Density-matrix conditions for a seven-site cluster with 16 bonds in the Hubbard model

The seven sites have one orbital each, and the 16 bonds are 1–2–…–7, 1–3, 1–4, 1–5, 1–6, 1–7, 2–5, 2–7, 3–6, 4–7 and 5–7. The Hamiltonian is H = −t Σ hᵢⱼ + U Σ nᵢ↑nᵢ↓, where hᵢⱼ = Σσ (c†ᵢσ cⱼσ + h.c.) hops along a bond. Here t = −1 and U = 4, so energies are in units of |t|.

We bound E₀, the lowest energy of this finite lattice model with five electrons and any spin, by minimizing ⟨H⟩ under conditions that every two-electron density matrix obeys. The dual solutions are verified in interval arithmetic.

Bounds are rounded outwards (lower ones down, upper ones up). Gaps, gains and their percentages come from the printed numbers.

The one-electron levels are −2.726, −1.300, −1, 0 (twice), 0.363 and 4.663, so five free electrons leave an open shell, with one in the orbital at −1. The best determinant found, with Sᶻ = 3/2, gives E₀ ≤ −6.108 and a Lanczos vector of spin 3/2 over 735 determinants gives E₀ ≤ −6.490, a correlation energy of 0.382.

Averaged over spin rotations and the 12 permutations of the sites that preserve H, the one- and two-electron density matrices have 159 distinct entries, which fix ⟨H⟩ and are tied by ⟨Σnᵢ⟩ = 5 and ⟨c†c(Σnᵢ − 5)⟩ = 0. Condition D asks for ⟨A†A⟩ ≥ 0 for every combination A of products cc, which gives blocks of 28 singlet and 21 triplet pairs. Alone, it lets all 10 electron pairs take the ground state of two electrons with the one-body terms divided by 4. That energy is at least −1.1736 for a singlet and −1.0066 for a triplet, so E₀ ≥ 10×(−1.1736) = −11.7360. This puts 4.47 electrons in one orbital.

Q does the same for c†c†, and G for c†c less a constant, with 49 charge and 49 spin operators. T1 and T2 ask for ⟨A†A + AA†⟩ ≥ 0 with A made of ccc or of c†cc, in which three-electron terms cancel; T2 has 343 spin-½ and 147 spin-3/2 operators. Symmetry splits the blocks further.

conditions | largest block | seconds | E₀ ≥ | gap/correlation energy
DQ | 17 | 0.07 | −7.365 | 229%
DG | 27 | 0.1 | −6.915 | 111%
DQG | 27 | 0.1 | −6.878 | 102%
DQG + T1 | 50 | 0.2 | −6.811 | 84%
DQG + T2 terms within a bond | 56 | 0.2 | −6.878 | 102%
DQG + T2 terms on any two sites | 71 | 0.3 | −6.875 | 101%
DQG + T1 + T2 | 155 | 1.6 | −6.693 | 53%
DQG at Sᶻ = ½, without the spin average | 53 | 0.6 | −6.817 | 86%

The optima found violate the missing conditions by these lowest eigenvalues, for A with a unit vector of coefficients over distinct products of spin orbitals.

optimum | Q (singlet, triplet) | G (charge, spin) | T1 (spin ½, 3/2) | T2 (spin ½, 3/2)
D | −1.3, −1.3 | −0.80, −6.7 | −1.4, −1.4 | −6.7, −6.7
DQ | imposed | −0.21, −0.15 | −0.090, −0.046 | −0.24, −0.21
DG | −0.11, ≥ 0 | imposed | −0.13, −0.019 | −0.15, −0.039
DQG | imposed | imposed | −0.037, −0.022 | −0.050, −0.036
DQG + T1 | imposed | imposed | imposed | −0.037, −0.028

A most violated T2 operator at the DQG optimum has 0.3%, 70.5% and 29.2% of its weight on one, two and three sites. Of the 0.185 that T1 and T2 gain together, T1 alone brings 36% and T2 within bonds 0%. Taking one block out of DQG lowers its unrounded bound by 0.856 for D's singlets, 0.254 for G's spin block, 0.119 for G's charge block, 0.056 for D's triplets and 0.037 for Q's singlets, and by under 0.001 for Q's triplets. Some of the uncertified optimal moments compare with the symmetry-averaged trial state's as follows.

moment | DQ | DQG | all five | trial state
⟨n₁⟩ | 0.889 | 0.817 | 0.813 | 0.798
⟨n₂⟩ | 0.642 | 0.666 | 0.687 | 0.727
⟨n₃⟩ | 0.640 | 0.630 | 0.604 | 0.545
⟨n₅⟩ | 0.772 | 0.778 | 0.760 | 0.738
⟨n₁↑n₁↓⟩ | 0.035 | 0.022 | 0.016 | 0.001
⟨n₂↑n₂↓⟩ | 0.003 | 0.013 | 0.020 | 0.030
⟨n₃↑n₃↓⟩ | 0.010 | 0.018 | 0.022 | 0.029
⟨n₅↑n₅↓⟩ | 0.010 | 0.021 | 0.019 | 0.023
⟨h₁₂⟩ | −0.461 | −0.404 | −0.371 | −0.328
⟨h₁₃⟩ | −0.678 | −0.504 | −0.454 | −0.365
⟨h₁₅⟩ | −0.265 | −0.241 | −0.265 | −0.284
⟨h₂₃⟩ | −0.581 | −0.628 | −0.639 | −0.683
⟨h₂₅⟩ | −0.461 | −0.451 | −0.456 | −0.445
⟨S₁·S₂⟩ | −0.071 | −0.047 | −0.008 | 0.063
⟨S₁·S₃⟩ | −0.114 | −0.009 | −0.003 | −0.007
⟨S₁·S₅⟩ | 0.083 | −0.006 | 0.027 | 0.108
⟨S₂·S₃⟩ | −0.074 | −0.067 | −0.065 | −0.064
natural occupation 2 | 1.246 | 1.080 | 1.050 | 1.000
natural occupation 3 | 1.048 | 1.063 | 1.007 | 0.992
natural occupation 4 | 0.338 | 0.420 | 0.472 | 0.560

As U varies, the first three rungs give these lower bounds.

U | best determinant | trial spin | E₀ ≤ | DQ | DG | DQG | last gap/correlation energy
−4 | −13.675 | 1/2 | −14.154 | −42.171 | −15.382 | −15.331 | 246%
1 | −8.074 | 1/2 | −8.125 | −8.237 | −8.176 | −8.146 | 41%
2 | −7.164 | 1/2 | −7.361 | −7.730 | −7.563 | −7.452 | 46%
4 | −6.108 | 3/2 | −6.490 | −7.365 | −6.915 | −6.878 | 102%
8 | −5.467 | 3/2 | −6.075 | −7.228 | −6.622 | −6.614 | 89%
16 | −5.075 | 3/2 | −5.796 | −7.154 | −6.467 | −6.459 | 92%